Two-dimensional Be³⁺, 0.75 bohr off the centre of a cavity of radius 1, odd in x: a moment bootstrap for the energy, and which identities to add

An electron moves in the xz plane at distance a from a nucleus A of charge 4, fixed on the z axis at z = −0.375. Its distance from the point B on that axis at z = 0.375 is b, and a hard wall confines it to b ≤ 1. E is the lowest level that is odd in x. In atomic units
  H = −∇²/2 + V, with V = −4/a.
A large variational calculation gives E ≈ 1.63868 (computed). The task is to prove a lower bound without a basis set.

The configurations are |a − b| ≤ 0.75 ≤ a + b with b ≤ 1. Let c = (a² + b² − 0.5625)/(2ab), the cosine of the angle between the directions to A and B. The lowest state is unique and has no nodes beyond those that its symmetry forces, so it is χ times a function of a and b, where χ = x. As ∇²χ = 0, ∇²(χf) = χΔf, where Δf = ∇²f + 2∇χ·∇f/χ. Then
  |∇a|² = 1, |∇b|² = 1, ∇a·∇b = c, Δa = 3/a, Δb = 3/b.

Let ψ be the lowest state, ⟨X⟩ the mean of X with weight |ψ|², and g = ∇ ln(ψ/χ). For any function f, ⟨f(H − E)⟩ = 0, which after integrating by parts reads
  ⟨f|g|²/2 + f(V − E) − Δf/4⟩ = 0.
For any vector field Y, integrating by parts gives
  ⟨Y·g + div Y/2⟩ = 0,
where div includes the weight |χ|², so that div(h∇v) = ∇h·∇v + hΔv. Here Y and ∇f must stay bounded near the charges, have no jumps, and grow at most like a power, so that no boundary term is left. The bootstrap keeps a few of these identities, forgets that they come from a wave function, and allows any probability distribution of the configuration and of g that satisfies them. The bound is the lowest energy of any allowed distribution. An identity that this distribution already satisfies can't improve it alone. One that it violates may not either, if other distributions tie with it. To prove a bound, add the identities with multipliers, so that f and Y become sums. Completing the square in g gives
  ⟨f(V − E) − Δf/4 + div Y/2 − |Y|²/(2f)⟩ ≤ 0, provided that f ≥ 0.
So if the function in these brackets is nowhere negative with E₀ in place of E, then (E − E₀)⟨f⟩ ≥ 0, and E ≥ E₀. “Proved” means that this was verified rigorously for all configurations by Bernstein subdivision. Proved bounds are rounded down, and the gaps and their percentages come from the bounds and E as printed. Limits are for ε → 0⁺, and a vanishing probability can still add to a mean that is large there. The distributions are rounded, so they meet even the kept identities only to within about 3% of their terms.

Each round scans a list of 28 simple identities for single additions, taking each f with its matching Y. It also looks for groups, by adding all the identities up to some degree and, if they gain, dropping the least useful in turn. It sets aside additions that gain too little, are numerically doubtful, or would bring more than 6 new identities or 17 in all. Of the rest it keeps the one with the largest estimate of ln(old gap/new gap)/(n + 1), even if another has a better bound. Here n is the number of identities added, and the gap is to the computed E. Any other additions shown are picked afterwards, and only if their bounds are worse and don't nearly tie. The tests on the distributions also come afterwards, and play no part in the choice.

Start with (1), (2) and (3):
  (1) f = 1: ⟨|g|²⟩/2 − 4⟨1/a⟩ − E = 0.
  (2) Y = ∇a: ⟨∇a·g⟩ + 3⟨1/a⟩/2 = 0.
  (3) Y = ∇b: ⟨∇b·g⟩ + 3⟨1/b⟩/2 = 0.
With f = 1 and Y = 2.7∇a, E ≥ −3.7 is proved, which leaves a gap of 5.3 to the computed E.
The allowed distribution with the lowest energy is about this one (computed), which no wave function has:
  probability 0.838 at a = 0.75, b = 1 (at the wall, on the side of A), with g = −2.7∇a
  probability 0.1 at a = 0.25, b = 1 (at the wall, on the axis, on the side of A), with g = −2.7∇a
  probability 0.062 at a = 0.25, b = 0.5 (between A and B), with g = −2.7∇a

Round 1. Some of the candidate identities, tested on this distribution with E = −3.7:
  (4) f = a: ⟨a|g|²⟩/2 − 3⟨1/a⟩/4 − 4 − E⟨a⟩ = 0.
    Here the left side is 2.44 − 1.32 − 4.00 + 2.48 ≈ −0.40.
  (5) f = b²: ⟨b²|g|²⟩/2 − 2 − 4⟨b²/a⟩ − E⟨b²⟩ = 0.
    Here the left side is 3.48 − 2.00 − 6.32 + 3.53 ≈ −1.31.
  (6) Y = b²∇a: ⟨b²∇a·g⟩ + 3⟨b²/a⟩/2 + ⟨bc⟩ = 0.
    Here the left side is −2.57 + 2.37 + 0.63 ≈ 0.43.
  (7) Y = ab∇a: ⟨ab∇a·g⟩ + 2⟨b⟩ + ⟨ac⟩/2 = 0.
    Here the left side is −1.79 + 1.94 + 0.21 ≈ 0.36.
  (8) Y = b∇a: ⟨b∇a·g⟩ + 3⟨b/a⟩/2 + ⟨c⟩/2 = 0.
    Here the left side is −2.62 + 2.46 + 0.30 ≈ 0.14.
  (9) f = ab: ⟨ab|g|²⟩/2 − 3⟨a/b⟩/4 − 3⟨b/a⟩/4 − 4⟨b⟩ − ⟨c⟩/2 − E⟨ab⟩ = 0.
    Here the left side is 2.41 − 0.51 − 1.23 − 3.88 − 0.30 + 2.45 ≈ −1.06.
  (10) Y = a∇b: ⟨a∇b·g⟩ + 3⟨a/b⟩/2 + ⟨c⟩/2 = 0.
    Here the left side is −1.16 + 1.03 + 0.30 ≈ 0.17.
  (11) Y = b∇b: ⟨b∇b·g⟩ + 2 = 0.
    Here the left side is −1.69 + 2.00 ≈ 0.31.
Adding identities to those kept so far would give (computed):
  (8): no gain (meaning under about 1% of what is left to gain)
  (10): no gain
  (11): no gain
  (4), (5), (6), (7) and (9): E ≥ −1.2
Keep (4), (5), (6), (7) and (9). Leaving one of them out would give, for example (computed):
  (4), (5), (6) and (7) alone: E ≥ −1.9
  (4), (5), (6) and (9) alone: E ≥ −1.6
With f = 1 + 0.33a − 0.4ab − 0.87b² and Y = (2.46 − 0.4ab − 1.8b²)∇a + 0.1∇b, E ≥ −1.3 is proved, which leaves a gap of 2.9.

Round 2. Some of the candidate identities:
  (12) f = a²: ⟨a²|g|²⟩/2 − 2 − 4⟨a⟩ − E⟨a²⟩ = 0.
  (13) Y = a²∇a: ⟨a²∇a·g⟩ + 5⟨a⟩/2 = 0.
  (14) Y = a²∇b: ⟨a²∇b·g⟩ + 3⟨a²/b⟩/2 + ⟨ac⟩ = 0.
  (15) f = b: ⟨b|g|²⟩/2 − 3⟨1/b⟩/4 − 4⟨b/a⟩ − E⟨b⟩ = 0.
  (16) f = b³: ⟨b³|g|²⟩/2 − 15⟨b⟩/4 − 4⟨b³/a⟩ − E⟨b³⟩ = 0.
  (17) Y = b³∇a: ⟨b³∇a·g⟩ + 3⟨b³/a⟩/2 + 3⟨b²c⟩/2 = 0.
  (18) Y = b³∇b: ⟨b³∇b·g⟩ + 3⟨b²⟩ = 0.
  (19) Y = b²∇b: ⟨b²∇b·g⟩ + 5⟨b⟩/2 = 0.
  (20) Y = ab∇b: ⟨ab∇b·g⟩ + 2⟨a⟩ + ⟨bc⟩/2 = 0.
Adding identities to those kept so far would give (computed):
  (12), (13) and (14): E ≥ −1.06
  (8), (11), (15), (16), (17) and (18): E ≥ −0.05
  (19): E ≥ −1.09
  (13): E ≥ −1.14
  (20): no gain
Keep (8), (11), (15), (16), (17) and (18). Leaving one of them out would give, for example (computed):
  (8), (11), (15), (16) and (18) alone: E ≥ −0.49
With f = 1 + 0.33a − 3.8b − 0.4ab + 8.93b² − 6b³ and Y = (2.46 − 9b − 0.6ab + 20.5b² − 13b³)∇a + (−1.17 + 5.3b − 4b³)∇b, E ≥ −0.11 is proved, which leaves a gap of 1.7.
One more round was tried, but did not end in a better proved bound.

With 14 identities, the gap is 33% of the first one.